A ground-state bootstrap for the XY chain in a transverse field

Each site n ∈ ℤ has a spin ½, with Pauli matrices Xₙ, Yₙ, Zₙ, and

H = Σₙ [−XₙXₙ₊₁ − 0.5 YₙYₙ₊₁ − Zₙ].

Without a trial state, bound ⟨XₙXₙ₊₁⟩ and the energy per site, e, in every translation-invariant ground state.

Bounds are rounded outwards (lower ones down, upper ones up). Widths and percentages come from the printed bounds.

A ground state is stationary and no local operator A can lower its energy, so ⟨[H, A]⟩ = 0 and ⟨A†[H, A]⟩ ≥ 0. Here

[H, Xₙ] = 2i(−Yₙ + 0.5Yₙ₋₁Zₙ + 0.5ZₙYₙ₊₁),
[H, Yₙ] = 2i(Xₙ − Xₙ₋₁Zₙ − ZₙXₙ₊₁),
[H, Zₙ] = 2i(Xₙ₋₁Yₙ − 0.5Yₙ₋₁Xₙ − 0.5XₙYₙ₊₁ + YₙXₙ₊₁).

A semidefinite program over locally translation-invariant density matrices on three spins gives only ⟨XₙXₙ₊₁⟩ ≥ −1. Each line adds one equation, or the real part of one inequality, rescaled and with its strings translated to the origin. It was picked for its gain and brevity, from up to 12 violated ones tried at that step. Its value at the previous optimum and the program's new bound follow. Any last steps that gained almost nothing are left out.
- A = 2Z₁ − X₁X₂ − 2iY₁X₂: ⟨11Z₁ + 18X₁X₂ + 7Y₁Y₂ − 8X₁X₃ + 2X₁Z₂X₃ + Y₁Z₂Y₃ − 2Z₁Y₂Y₃⟩ ≥ 12 (was −26.00), and now ⟨XₙXₙ₊₁⟩ ≥ −0.128.
- A = X₁ + 2iY₂ + 2iY₁Z₂: ⟨2Z₁ + 12X₁X₂ − Y₁Y₂ + 6X₁Z₂X₃ − Y₁Z₂Y₃⟩ ≥ 0 (was −3.88), and now ⟨XₙXₙ₊₁⟩ ≥ −0.043.
- A = X₁ + 2iY₁ + iY₂: ⟨15Z₁ + 18X₁X₂ − 8Z₁Z₂ + 2X₁Z₂X₃ + Y₁Z₂Y₃⟩ ≥ 8 (was 4.79), and now ⟨XₙXₙ₊₁⟩ ≥ 0.039.
- A = X₁ + 2iY₁ − Z₁X₂: ⟨15Z₁ + 22X₁X₂ + 6Y₁Y₂ − 8X₁X₃ + 2X₁Z₂X₃ − Y₁Z₂Y₃⟩ ≥ 16 (was 14.49), and now ⟨XₙXₙ₊₁⟩ ≥ 0.049.

Starting afresh from ⟨XₙXₙ₊₁⟩ ≤ 1:
- A = X₁Y₂: ⟨Z₁ − 2X₁X₂ + 2Y₁Y₂ + 2X₁Z₂X₃ − Y₁Z₂Y₃⟩ = 0 (was −2.00), and now ⟨XₙXₙ₊₁⟩ ≤ 0.893.
- A = 2X₁ + iY₁: ⟨5Z₁ + 2X₁X₂ + 4Y₁Y₂⟩ ≥ 4 (was 3.10), and now ⟨XₙXₙ₊₁⟩ ≤ 0.871.

Starting afresh from e ≤ 1.369:
- A = 2Z₂ − X₁X₂ − 2iX₁Y₂: ⟨11Z₁ + 18X₁X₂ + 7Y₁Y₂ − 8X₁X₃ + 2X₁Z₂X₃ − 2Y₁Y₂Z₃ + Y₁Z₂Y₃⟩ ≥ 12 (was −31.19), and now e ≤ −0.315.
- A = X₁Z₂ + iY₁Z₂ + iZ₁Y₂: ⟨9Z₁ + 10X₁X₂ + 4Y₁Y₂ − 2Z₁Z₂ + 8X₁X₃ − 2X₁Z₂X₃ − Y₁Z₂Y₃ − 4Z₁X₂X₃ − 2Z₁Y₂Y₃⟩ ≥ 4 (was −5.67), and now e ≤ −0.514.
- A = X₁ + iY₁: ⟨2Z₁ + 2X₁X₂ + Y₁Y₂⟩ ≥ 2 (was 1.03), and now e ≤ −0.999.

The state may be averaged over complex conjugation and over the Pauli strings that commute with H, which settles many equations. With the remaining ones that fit the window (for single strings A within it), and the inequalities of all A on k adjacent spins, the bounds are as follows. Widths are those of e, relative to the estimate |e| ≈ 1.27011 from the trial state below.

spins | k | equations | ⟨XₙXₙ₊₁⟩ | e | width / |e| | time
3 | 2 | 2 | 0.124 to 0.852 | −1.369 to −1.021 | 27% | 0.08 s
4 | 3 | 10 | 0.223 to 0.803 | −1.310 to −1.059 | 20% | 0.3 s
5 | 3 | 44 | 0.278 to 0.794 | −1.281 to −1.068 | 17% | 0.6 s
6 | 3 | 184 | 0.314 to 0.785 | −1.2752 to −1.077 | 16% | 10 s

A matrix-product state of bond dimension 16 has ⟨XₙXₙ₊₁⟩ = 0.7591 and proves e ≤ −1.27011. On six spins:

conditions | ⟨XₙXₙ₊₁⟩
equations only | −0.785 to 0.785
equations, k = 1 | 0.116 to 0.785
equations, k = 2 | 0.235 to 0.785
equations, k = 3 | 0.314 to 0.785
e ≤ −1.27011 only | 0.682 to 0.825
equations, k = 3, e ≤ −1.27011 | 0.729 to 0.785

The interval from commutators, of width 0.471, is 3.3 times wider than the one from the trial energy, of width 0.143. On six spins positivity alone gives e ≥ −1.2752, and commutators add nothing to these digits. Without a trial state, the best bounds are 0.314 ≤ ⟨XₙXₙ₊₁⟩ ≤ 0.785 and −1.2752 ≤ e ≤ −1.077. They come from the first table's row for six spins. The programs' certificates are not printed.